Quantum bond vibrations in a C₁₅H₁₁⁺ skeleton with one five-membered ring and two six-membered rings

In a Su–Schrieffer–Heeger model without Coulomb terms, 14 π electrons in all, each of spin ½, move on 15 carbon atoms, bonded along 1–2–3–4–5–6–7–3, 1–15–14–4, 5–8–9–10–11–12–13–8. The one-electron matrix h has −t on each of the 17 bonds, and each t is the coordinate of its own untruncated oscillator, with the potential (t − 1)²/κ and the quantum ω. In units of an unstrained bond's hopping, κ = 0.5 and ω = 0.2. Enclose the ground energy E, counted from the free oscillators' zero-point energy.

Bounds are rounded outwards (lower ones down, upper ones up), and both terms of a bond's energy are rounded so as to lower it. The tables' gaps come from the printed numbers.

At t = 1, det(x + h) = (x − 1)²(x + 1)²(x¹¹ − 15x⁹ + 82x⁷ − 2x⁶ − 200x⁵ + 14x⁴ + 211x³ − 28x² − 72x + 16). The occupied Hückel levels are −2.436, −2.044, −1.585, −1.293, −1.000, −1.000, −0.702, which before rounding give −20.121. A Lewis structure that doubles 1–15, 3–7, 4–14, 5–6, 8–13, 9–10, 11–12, at t = 1.5, gives E ≤ −7·2.5 = −17.5.

At any geometry the electrons' energy is at least −tr|X| − μ, with X = h − μ, and tr|X| ≤ tr(A + XA⁻¹X)/2 for every matrix A > 0. That is quadratic in the t's, so H lies above a set of softened harmonic oscillators. For μ = 0 and a diagonal A, each atom adds −A/2. A bond gains −ct², with c the mean of 1/A on its two atoms, and its ground energy is −c/(1 − κc) + (ω/2)(√(1 − κc) − 1).
A = 2, as in McClelland's bound, gives E ≥ −15·1 − 17(0.6667 + 0.0134) = −26.5617. Better, take A = 1.9 on the eleven atoms with two bonds and 2.3 on the four atoms with three bonds:
eight bonds of type 2–2: c = 10/19, 1 − κc = 14/19, energy −0.7143 − 0.0142
six bonds of type 2–3: c = 210/437, 1 − κc = 332/437, energy −0.6326 − 0.0129
three bonds of type 3–3: c = 10/23, 1 − κc = 18/23, energy −0.5556 − 0.0116
So E ≥ −(11·1.9 + 4·2.3)/2 − 8·0.7285 − 6·0.6455 − 3·0.5672 = −26.4526.

From above, relaxing the bonds to t = 1 + κp, with p the bond order, moves the levels to −3.10, −2.68, −2.08, −1.65, −1.35, −1.30, −0.99, at an elastic cost of 3.094. From the unrounded levels, that determinant gives E ≤ −23.201, and mixing in states with one phonon and one electron–hole pair gives E ≤ −23.294 (20 ms). The unrounded levels' HOMO–LUMO gap goes from 0.464 to 0.737. The tables give upper minus lower bound relative to the upper bound's gain over Hückel, here 3.173. The choice A = |X|, with μ at the Fermi level, makes the inequality exact at one geometry. At the relaxed one its diagonal is 1.75, 1.72, 2.00, 1.98, 1.88, 1.68, 1.61, 2.06, 1.71, 1.79, 1.74, 1.79, 1.71, 1.73, 1.75. The first two rows are worked above, and each later bound is a separate certificate with a full matrix A.
A | E ≥ | gap
a number | −26.5617 | 103%
by number of bonds | −26.4526 | 100%
|X| with every t ≈ 1.30 | −24.056 | 24%
|X| at the relaxed geometry | −23.663 | 12%
optimized (10 ms) | −23.628 | 11%

At the relaxed geometry the comparison potential touches the true one and is convex, so for classical nuclei that geometry is the global minimum (to 10⁻⁶ in energy). The optimized A leaves frequencies of 0.58 to 0.87 times ω. Against the determinant it loses 0.427, 6.0% of that in the potential's minimum and 94.0% in zero-point energy, while the phonon admixture gains 0.093. Uncertified:
bonds | Hückel p | relaxed t | mean t in the lower bound
1–2, 14–15 | 0.59 | 1.29 | 1.30
1–15 | 0.71 | 1.36 | 1.34
2–3 | 0.65 | 1.34 | 1.32
3–4 | 0.55 | 1.28 | 1.26
3–7 | 0.39 | 1.17 | 1.19
4–5 | 0.36 | 1.17 | 1.18
4–14 | 0.66 | 1.34 | 1.32
5–6 | 0.55 | 1.26 | 1.26
5–8 | 0.50 | 1.25 | 1.24
6–7 | 0.74 | 1.39 | 1.36
8–9, 8–13 | 0.56 | 1.28 | 1.28
9–10, 12–13 | 0.70 | 1.35 | 1.34
10–11, 11–12 | 0.64 | 1.32 | 1.31

one change | range of relaxed t | E ≥, relaxed A | E ≥, optimized A | E ≤ | gap
ω = 0.03 | as above | −23.271 | −23.270 | −23.217 | 1.7%
ω = 0.3 | as above | −23.893 | −23.823 | −23.333 | 15%
ω = 0.5 | as above | −24.354 | −24.191 | −23.400 | 24%
ω = 1 | as above | −25.506 | −25.024 | −23.530 | 44%
κ = 0.1 | 1.04 to 1.07 | −20.841 | −20.838 | −20.758 | 13%
κ = 0.2 | 1.07 to 1.15 | −21.554 | −21.545 | −21.394 | 12%
κ = 0.3 | 1.10 to 1.23 | −22.261 | −22.244 | −22.028 | 11%
κ = 1.2 | 1.32 to 2.01 | unstable | −28.394 | −27.720 | 8.9%
κ = 1.5 | 1.36 to 2.29 | unstable | −30.428 | −29.619 | 8.5%